A one-dimensional cluster ABC with contact forces

The real line holds one particle A of mass 1, one particle B of mass 5 and a fixed centre C. H = Σpᵢ²/2mᵢ + Σgᵢⱼδ(xᵢ − xⱼ) over three pairs (ħ = 1), where g(AB) = −1, g(AC) = 0 and g(BC) = −2. Is ABC stable, and where is the bottom E of its spectrum?

Decimal bounds, including those on the margin of stability, are rounded outwards (lower ones down, upper ones up). Percentages come from the printed bounds.

A pair of reduced mass μ has the cusp exp(−κ|x|), with κ = −μg: κ(AB) = 1 × 5/6 = 5/6, κ(AC) = 0 × 1 = 0 and κ(BC) = 2 × 5 = 10. So AB is bound at −½ × 5/6 × 1 = −5/12 and BC is bound at −½ × 10 × 2 = −10.

Share each particle's kinetic energy equally among its attractive pairs (one for A, two for B), which then have reduced masses μ(AB) = 10/11 and μ(BC) = 10. That gives E ≥ −Σμg²/2 = −225/11 ≥ −20.4546.

Barta: E is at least the least Hψ/ψ of any positive ψ. The product ψ of the three cusps cancels every δ, and decays in each gap at the rate a = Σκ of the pairs spanning it. With vᵢ = −∂ᵢ ln ψ/mᵢ, the three orderings up to reflection have
ordering | a | v | Hψ/ψ = −Σ½mv² | probability
ABC | 5/6, 10 | −5/6, −11/6, 0 | −25/72 − 605/72 = −35/4 | 1/2
ACB | 5/6, 65/6 | −5/6, 0, 13/6 | −25/72 − 845/72 = −145/12 | 6/13
BAC | 65/6, 10 | −13/6, 5/6, 0 | −845/72 − 25/72 = −145/12 | 1/26
The least value, in ACB and BAC, proves E ≥ −145/12 ≥ −12.0834. The probabilities go as 1/Πa, and averaging gives E ≤ −125/12 ≤ −10.4166.

The v need not be a gradient. Squaring ∂ᵢ + mᵢvᵢ proves E ≥ −max Σ½mv² whenever the separation speeds of two neighbours, before and after their exchange, add up to at least −2g: 2 for AB, 0 for AC and 4 for BC. The centre C keeps v = 0. The optimum rounds to this, with v reversed and negated in mirror images.
ordering | v | Σ½mv²
ABC | −1.08, −1.99, 0 | 10.48345
ACB | −0.9, 0, 2.01 | 10.50525
BAC | −2.01, 0.9, 0 | 10.50525
In ACB, for instance, AC has 0.9 − 0.9 = 0 with CAB and CB has 2.01 + 1.99 = 4 with ABC. Hence E ≥ −10.50525.

For an upper bound, let the rate in a gap depend freely on the two groups that it separates: a = 0.93 for A–BC, 10.4 for B–AC and 10.5 for C–AB.
ordering | probability | v | Σ½mv² | contacts Σga
ABC | 0.4764 | −0.93, −1.914, 0 | 9.591 | −0.93 − 21 = −21.93
ACB | 0.4810 | −0.93, 0, 2.08 | 11.25 | −20.8
BAC | 0.0426 | −2.08, −0.1, 0 | 10.82 | −10.4
The unrounded entries give E ≤ −10.4546, and sums of 3, 8 and 24 such functions give −10.4647, −10.4758 and −10.4771 (0.37 s).

Against E ≤ −10.4771, relative gaps are 95% for shared kinetic energy, 15% for Barta and 0.17% for the unrounded v, whose bound is −10.4954 (6 ms). Uncertified, the optimum's multipliers (and the trial state) give probability 0.498 (0.492) to ACB, 0.453 (0.464) to ABC and 0.049 (0.044) to BAC, while ⟨δ⟩ is 0.98 (0.94) for AB, 0.89 (0.89) for AC and 10.00 (10.01) for BC.

Thresholds are −10 for A + BC, −5/12 for C + AB and 0 for B + AC. So ABC is stable, by at least 0.4771 and at most 0.4954, against A + BC.